A renormalized lower bound for the spin-1 XXZ chain with single-ion anisotropy and off-diagonal exchange

Each site n ∈ ℤ has a spin Sₙ of length 1 (ħ = 1), and

H = Σₙ [SˣₙSˣₙ₊₁ + SʸₙSʸₙ₊₁ + 0.5 [SᶻₙSᶻₙ₊₁ + (Sᶻₙ)² + SᶻₙSˣₙ₊₁ + SˣₙSᶻₙ₊₁]].

Bound the ground-state energy per site, e, by consistent marginals that a matrix-product tensor compresses.

Bounds are rounded outwards (lower ones down, upper ones up). Gaps come from the printed numbers.

Turning every second spin by π about y makes the summand −SˣₙSˣₙ₊₁ + SʸₙSʸₙ₊₁ − 0.5 (SᶻₙSᶻₙ₊₁ + SᶻₙSˣₙ₊₁ + SˣₙSᶻₙ₊₁) + 0.5 (Sᶻₙ)², and all below is in that frame. Take the matrix-product state with A(+) = [[4, 4], [4, 2]], A(0) = [[−12, −3], [−3, 5]] and A(−) = [[12, −5], [−5, −1]]. On the entries 11, 12, 22 of a symmetric M, its transfer map M → ΣAMAᵀ is [[304, −16, 50], [−8, −14, −2], [50, −4, 30]], with leading eigenvalue 313.25. Contracting with the fixed point [[0.850, −0.022], [−0.022, 0.150]] (shown rounded) on both sides gives ⟨SˣₙSˣₙ₊₁⟩ = 0.73227, ⟨SʸₙSʸₙ₊₁⟩ = −0.19803, ⟨SᶻₙSᶻₙ₊₁⟩ = 0.29131, ⟨(Sᶻₙ)²⟩ = 0.55329, ⟨SᶻₙSˣₙ₊₁⟩ = 0.31265 and ⟨SˣₙSᶻₙ₊₁⟩ = 0.31265, so e ≤ −1.1119. Bond dimension χ = 32 gives e ≤ −1.11873. The best product state found has −1.00775, which puts the correlation energy at about 0.11098. Gaps to −1.11873, in brackets below, are fractions of that.

Minimizing the energy over density matrices of a window whose left and right marginals agree gives e ≥ −1.463 on 2 sites (310%), −1.206 on 3 (79%), −1.158 on 4 (35%) and −1.136 on 5 (16%), the last in 7 s.

Beyond four sites, keep only ω = (1⊗W⊗1)ρ(1⊗W⊗1)ᵀ, of side 9χ², where W sends the inner spins to the product of their matrices: ++ → [[32, 24], [24, 20]], +0 → [[−60, 8], [−54, −2]], +− → [[28, −24], [38, −22]], 0+ → [[−60, −54], [8, −2]], 00 → [[153, 21], [21, 34]], 0− → [[−129, 63], [−61, 10]], −+ → [[28, 38], [−24, −22]], −0 → [[−129, −61], [63, 10]], −− → [[169, −55], [−55, 26]], and so on. If R and L multiply in one more spin's matrix on the right and on the left, the next length's ω′ ⪰ 0 has tr_right ω′ = (1⊗R)ω(1⊗R)ᵀ and tr_left ω′ = (L⊗1)ω(L⊗1)ᵀ. The true state meets all these conditions whatever the tensor, so each entry below is a lower bound on e. A column ends when it stalls, closes the gap or grows costly.

sites | side of ρ | the tensor above | a χ = 3 tensor with energy −1.11826
6 | 729 | −1.131 (11%), 0.2 s | −1.1273 (7.7%), 2 s
8 | 6561 | −1.1268 (7.3%), 0.3 s | −1.1213 (2.3%), 4 s
12 | 3¹² | −1.1260 (6.6%), 0.6 s | −1.11958 (0.77%), 9 s
16 | 3¹⁶ | −1.1259 (6.5%), 0.7 s | −1.11948 (0.68%), 16 s
24 | 3²⁴ | not run | −1.11947 (0.67%), 28 s

Compression leaves a gap of 0.00074 at best in this table, 23 times smaller than the 0.01727 of five full sites. A random χ = 2 tensor gives −1.145 (24%) on 12 sites. Altogether −1.11947 ≤ e ≤ −1.11873. The lower bound comes from the table's entry for 24 sites and χ = 3, and the upper from the state with χ = 32, by separate certificates that are not printed.

uncertified mean, in the turned frame | optimum on 24 sites, χ = 3 | a trial state of large χ
SˣₙSˣₙ₊₁ | 0.7372 | 0.7410
SʸₙSʸₙ₊₁ | −0.2348 | −0.2277
SᶻₙSᶻₙ₊₁ | 0.2798 | 0.2790
(Sᶻₙ)² | 0.5419 | 0.5424
SᶻₙSˣₙ₊₁ | 0.2786 | 0.2818
SˣₙSᶻₙ₊₁ | 0.2786 | 0.2818